18 free fermions in a polyomino of 14 squares

· · A B · ·
· · C D E ·
F G H I J K
· L M N · ·

A to N are unit squares. Spinless fermions fill the lowest 18 levels λₙ of the continuum −∇² in their union, which has hard walls. Bound each level and the total energy. What would spin change?

Bounds are rounded outwards (lower ones down, upper ones up). Gaps and percentages come from the printed bounds.

With area 14, the Li–Yau bound on the sum is 2π×18²/14 ≥ 145.4. Cutting the region into rectangles, and freeing each side that isn't entirely wall, lowers every level. A rectangle's levels are π² times the sum of (half-waves/length)² along x and y:

piece | size | hard on | levels/π²
ABCD | 2×2 | left, top | (1/4)² + (1/4)² = 1/8; (1/4)² + (3/4)² = 5/8; (3/4)² + (1/4)² = 5/8; (3/4)² + (3/4)² = 9/8; too high: (1/4)² + (5/4)² = 13/8
EJ | 1×2 | bottom, top | 0 + (1/2)² = 1/4; 0 + 1 = 1; 1 + (1/2)² = 5/4; too high: 1 + 1 = 2
F | 1×1 | left, bottom, top | (1/2)² + 1 = 5/4; too high: (3/2)² + 1 = 13/4
GHILMN | 3×2 | bottom | 0 + (1/4)² = 1/16; (1/3)² + (1/4)² = 25/144; (2/3)² + (1/4)² = 73/144; 0 + (3/4)² = 9/16; (1/3)² + (3/4)² = 97/144; (2/3)² + (3/4)² = 145/144; 1 + (1/4)² = 17/16; 0 + (5/4)² = 25/16; 1 + (3/4)² = 25/16; too high: (1/3)² + (5/4)² = 241/144
K | 1×1 | right, bottom, top | (1/2)² + 1 = 5/4; too high: (3/2)² + 1 = 13/4

Hard partitions raise every level:

piece | size | levels/π²
ABCDHIMN | 2×4 | (1/2)² + (1/4)² = 5/16; (1/2)² + (1/2)² = 1/2; (1/2)² + (3/4)² = 13/16; 1 + (1/4)² = 17/16; (1/2)² + 1 = 5/4; 1 + (1/2)² = 5/4; 1 + (3/4)² = 25/16; (1/2)² + (5/4)² = 29/16; 1 + 1 = 2; (3/2)² + (1/4)² = 37/16; (1/2)² + (3/2)² = 5/2; (3/2)² + (1/2)² = 5/2; too high: 1 + (5/4)² = 41/16
E, F | 1×1 | 1 + 1 = 2; too high: 1 + 2² = 5
GL | 1×2 | 1 + (1/2)² = 5/4; 1 + 1 = 2; too high: 1 + (3/2)² = 13/4
JK | 2×1 | (1/2)² + 1 = 5/4; 1 + 1 = 2; too high: (3/2)² + 1 = 13/4

Crouzeix–Raviart levels μₙ on triangles of diameter at most h give 1/λₙ ≤ 1/μₙ + (0.1893h)² (Liu). This proves λ₂₃ ≥ 26.8, which lets the Lehmann–Goerisch method turn 22 piecewise polynomial Ritz functions into lower bounds. Level by level, there are four lower bounds and two upper ones:

n | ≥ cut | ≥ enclosing 6×4 box | ≥ Liu | ≥ Lehmann | ≤ Ritz | ≤ partitioned
1 | 0.61 | 0.89 | 1.99 | 2.01794 | 2.01796 | 3.09
2 | 1.23 | 1.71 | 3.75 | 3.78288 | 3.78290 | 4.94
3 | 1.71 | 2.74 | 5.07 | 5.11932 | 5.11934 | 8.02
4 | 2.46 | 3.08 | 6.41 | 6.48143 | 6.48145 | 10.49
5 | 5.00 | 3.56 | 7.67 | 7.75139 | 7.75141 | 12.34
6 | 5.55 | 4.93 | 9.58 | 9.70961 | 9.70966 | 12.34
7 | 6.16 | 5.00 | 9.99 | 10.14690 | 10.14696 | 12.34
8 | 6.16 | 5.82 | 11.37 | 11.51275 | 11.51280 | 12.34
9 | 6.64 | 6.64 | 11.92 | 12.07362 | 12.07367 | 15.43
10 | 9.86 | 6.85 | 12.88 | 13.05059 | 13.05064 | 17.89
11 | 9.93 | 7.47 | 14.41 | 14.65141 | 14.65149 | 19.74
12 | 10.48 | 8.01 | 15.14 | 15.37932 | 15.37941 | 19.74
13 | 11.10 | 9.32 | 15.76 | 16.00811 | 16.00820 | 19.74
14 | 12.33 | 9.93 | 17.22 | 17.49169 | 17.49212 | 19.74
15 | 12.33 | 10.14 | 18.33 | 18.67790 | 18.67816 | 19.74
16 | 12.33 | 10.48 | 19.35 | 19.73919 | 19.73922 | 22.83
17 | 15.42 | 10.96 | 20.36 | 20.76173 | 20.76234 | 24.68
18 | 15.42 | 12.33 | 21.62 | 22.11280 | 22.11403 | 24.68

Below, bracketing sums the cut and partitioned columns, and the finer Liu row and the last row sum theirs. The other rows are separate runs. Rows with a polynomial degree use Lehmann–Goerisch and Ritz, on meshes that are plain or graded towards the re-entrant corners. Liu's totals are compared with the last upper bound.

method | size | total ≥ | total ≤ | gap/upper | time
bracketing | 5 and 5 pieces | 144 | 281 | 49% | –
Liu, h = 0.50 | 316 edges | 183.2 | – | 19% | 50 ms
Liu, h = 0.13 | 5296 edges | 222.8 | – | 1.6% | 0.6 s
degree 2 | 93 functions | no bound, as Ritz value 22 is 30.81 | 247.6 | – | 7 ms
degree 3 | 223 functions | 217 | 228 | 4.8% | 30 ms
degree 3, graded | 733 functions | 224.4 | 227.0 | 1.1% | 60 ms
degree 5, graded | 3551 functions | 226.4685 | 226.4718 | 0.0015% | 0.3 s

With spin ½, the 18 particles can share orbitals.

up, down | lower | upper | share of the polarized energy
17, 1 | 206.37 | 206.38 | 91%
16, 2 | 189.39 | 189.40 | 84%
15, 3 | 174.77 | 174.78 | 77%
14, 4 | 162.57 | 162.58 | 72%
13, 5 | 152.83 | 152.84 | 67%
12, 6 | 146.53 | 146.55 | 65%
11, 7 | 141.30 | 141.31 | 62%
10, 8 | 138.16 | 138.17 | 61%
9, 9 | 137.19 | 137.20 | 61%